28 free fermions in a polyomino of 13 squares

· · · A ·
B C D E F
G H I J ·
K L M · ·

A to M are unit squares. Spinless fermions fill the lowest 28 levels λₙ of the continuum −∇² in their union, which has hard walls. Bound each level and the total energy. Which level is sin πx sin πy?

Bounds are rounded outwards (lower ones down, upper ones up). Gaps and percentages come from the printed bounds.

With area 13, the Li–Yau bound on the sum is 2π×28²/13 ≥ 378.9. Cutting the region into rectangles, and freeing each side that isn't entirely wall, lowers every level. A rectangle's levels are π² times the sum of (half-waves/length)² along x and y:

piece | size | hard on | levels/π²
A | 1×1 | left, right, top | 1 + (1/2)² = 5/4; too high: 1 + (3/2)² = 13/4
BCDGHIKLM | 3×3 | left, bottom, top | (1/6)² + (1/3)² = 5/36; (1/2)² + (1/3)² = 13/36; (1/6)² + (2/3)² = 17/36; (1/2)² + (2/3)² = 25/36; (5/6)² + (1/3)² = 29/36; (1/6)² + 1 = 37/36; (5/6)² + (2/3)² = 41/36; (1/2)² + 1 = 5/4; (7/6)² + (1/3)² = 53/36; (5/6)² + 1 = 61/36; (1/6)² + (4/3)² = 65/36; (7/6)² + (2/3)² = 65/36; (1/2)² + (4/3)² = 73/36; (7/6)² + 1 = 85/36; (3/2)² + (1/3)² = 85/36; (5/6)² + (4/3)² = 89/36; (3/2)² + (2/3)² = 97/36; (1/6)² + (5/3)² = 101/36; (1/2)² + (5/3)² = 109/36; too high: (7/6)² + (4/3)² = 113/36
EJ | 1×2 | bottom | 0 + (1/4)² = 1/16; 0 + (3/4)² = 9/16; 1 + (1/4)² = 17/16; 0 + (5/4)² = 25/16; 1 + (3/4)² = 25/16; 1 + (5/4)² = 41/16; 0 + (7/4)² = 49/16; too high: 1 + (7/4)² = 65/16
F | 1×1 | right, bottom, top | (1/2)² + 1 = 5/4; too high: (3/2)² + 1 = 13/4

Hard partitions raise every level:

piece | size | levels/π²
AEJ | 1×3 | 1 + (1/3)² = 10/9; 1 + (2/3)² = 13/9; 1 + 1 = 2; 1 + (4/3)² = 25/9; 1 + (5/3)² = 34/9; too high: 2² + (1/3)² = 37/9
BCDGHIKLM | 3×3 | (1/3)² + (1/3)² = 2/9; (1/3)² + (2/3)² = 5/9; (2/3)² + (1/3)² = 5/9; (2/3)² + (2/3)² = 8/9; (1/3)² + 1 = 10/9; 1 + (1/3)² = 10/9; (2/3)² + 1 = 13/9; 1 + (2/3)² = 13/9; (1/3)² + (4/3)² = 17/9; (4/3)² + (1/3)² = 17/9; 1 + 1 = 2; (2/3)² + (4/3)² = 20/9; (4/3)² + (2/3)² = 20/9; 1 + (4/3)² = 25/9; (4/3)² + 1 = 25/9; (1/3)² + (5/3)² = 26/9; (5/3)² + (1/3)² = 26/9; (2/3)² + (5/3)² = 29/9; (5/3)² + (2/3)² = 29/9; (4/3)² + (4/3)² = 32/9; 1 + (5/3)² = 34/9; (5/3)² + 1 = 34/9; too high: (1/3)² + 2² = 37/9
F | 1×1 | 1 + 1 = 2; too high: 1 + 2² = 5

Crouzeix–Raviart levels μₙ on triangles of diameter at most h give 1/λₙ ≤ 1/μₙ + (0.1893h)² (Liu). This proves λ₃₁ ≥ 37.9, which lets the Lehmann–Goerisch method turn 30 piecewise polynomial Ritz functions into lower bounds. Level by level, there are four lower bounds and two upper ones:

n | ≥ cut | ≥ enclosing 5×4 box | ≥ Liu | ≥ Lehmann | ≤ Ritz | ≤ partitioned
1 | 0.61 | 1.01 | 1.92 | 1.9299 | 1.9300 | 2.20
2 | 1.37 | 2.19 | 3.85 | 3.8694 | 3.8695 | 5.49
3 | 3.56 | 2.86 | 5.38 | 5.3988 | 5.3989 | 5.49
4 | 4.66 | 4.04 | 6.14 | 6.1803 | 6.1804 | 8.78
5 | 5.55 | 4.16 | 8.58 | 8.6236 | 8.6238 | 10.97
6 | 6.85 | 5.94 | 8.99 | 9.0671 | 9.0672 | 10.97
7 | 7.95 | 6.02 | 10.76 | 10.8188 | 10.8189 | 10.97
8 | 10.14 | 6.93 | 11.79 | 11.8743 | 11.8744 | 14.26
9 | 10.48 | 7.13 | 12.58 | 12.6676 | 12.6677 | 14.26
10 | 11.24 | 8.78 | 14.11 | 14.1978 | 14.1979 | 14.26
11 | 12.33 | 9.10 | 14.59 | 14.7146 | 14.7148 | 18.65
12 | 12.33 | 10.26 | 16.34 | 16.4528 | 16.4529 | 18.65
13 | 12.33 | 10.48 | 17.22 | 17.3712 | 17.3713 | 19.74
14 | 14.53 | 11.44 | 18.36 | 18.5262 | 18.5263 | 19.74
15 | 15.42 | 11.86 | 19.60 | 19.7392 | 19.7393 | 19.74
16 | 15.42 | 12.33 | 20.34 | 20.5281 | 20.5283 | 21.94
17 | 16.72 | 13.42 | 21.18 | 21.3783 | 21.3784 | 21.94
18 | 17.82 | 14.82 | 23.22 | 23.5197 | 23.5199 | 27.42
19 | 17.82 | 15.42 | 23.78 | 24.0212 | 24.0214 | 27.42
20 | 20.01 | 15.81 | 24.54 | 24.7952 | 24.7955 | 27.42
21 | 23.30 | 16.18 | 26.75 | 27.0442 | 27.0446 | 28.52
22 | 23.30 | 16.67 | 27.77 | 28.1192 | 28.1197 | 28.52
23 | 24.39 | 17.00 | 28.07 | 28.4541 | 28.4544 | 31.81
24 | 25.29 | 18.97 | 29.97 | 30.4033 | 30.4042 | 31.81
25 | 26.59 | 19.73 | 30.92 | 31.3424 | 31.3433 | 35.10
26 | 27.68 | 19.76 | 31.29 | 31.7116 | 31.7127 | 37.29
27 | 29.88 | 19.96 | 32.38 | 32.8542 | 32.8555 | 37.29
28 | 30.22 | 21.73 | 34.61 | 35.1186 | 35.1232 | 37.29

Below, bracketing sums the cut and partitioned columns, and the finer Liu row and the last row sum theirs. The other rows are separate runs. Rows with a polynomial degree use Lehmann–Goerisch and Ritz, on meshes that are plain or graded towards the re-entrant corners. Liu's totals are compared with the last upper bound.

method | size | total ≥ | total ≤ | gap/upper | time
bracketing | 4 and 3 pieces | 427 | 588 | 27% | –
Liu, h = 0.35 | 588 edges | 457.0 | – | 14% | 0.1 s
Liu, h = 0.088 | 9840 edges | 525.0 | – | 1.1% | 2.0 s
degree 2 | 173 functions | no bound, as Ritz value 30 is 40.40 | 559.2 | – | 10 ms
degree 3 | 415 functions | 515 | 533 | 3.4% | 60 ms
degree 3, graded | 823 functions | 520 | 532 | 2.3% | 0.1 s
degree 5, graded | 3531 functions | 530.721 | 530.735 | 0.0026% | 0.4 s

The function sin πx sin πy vanishes on every grid line, so 2π² = 19.739… is an exact level. Only the enclosure of λ₁₅ contains it, so it is that level, and simple. It has 13 nodal domains, where Courant's theorem allows 15.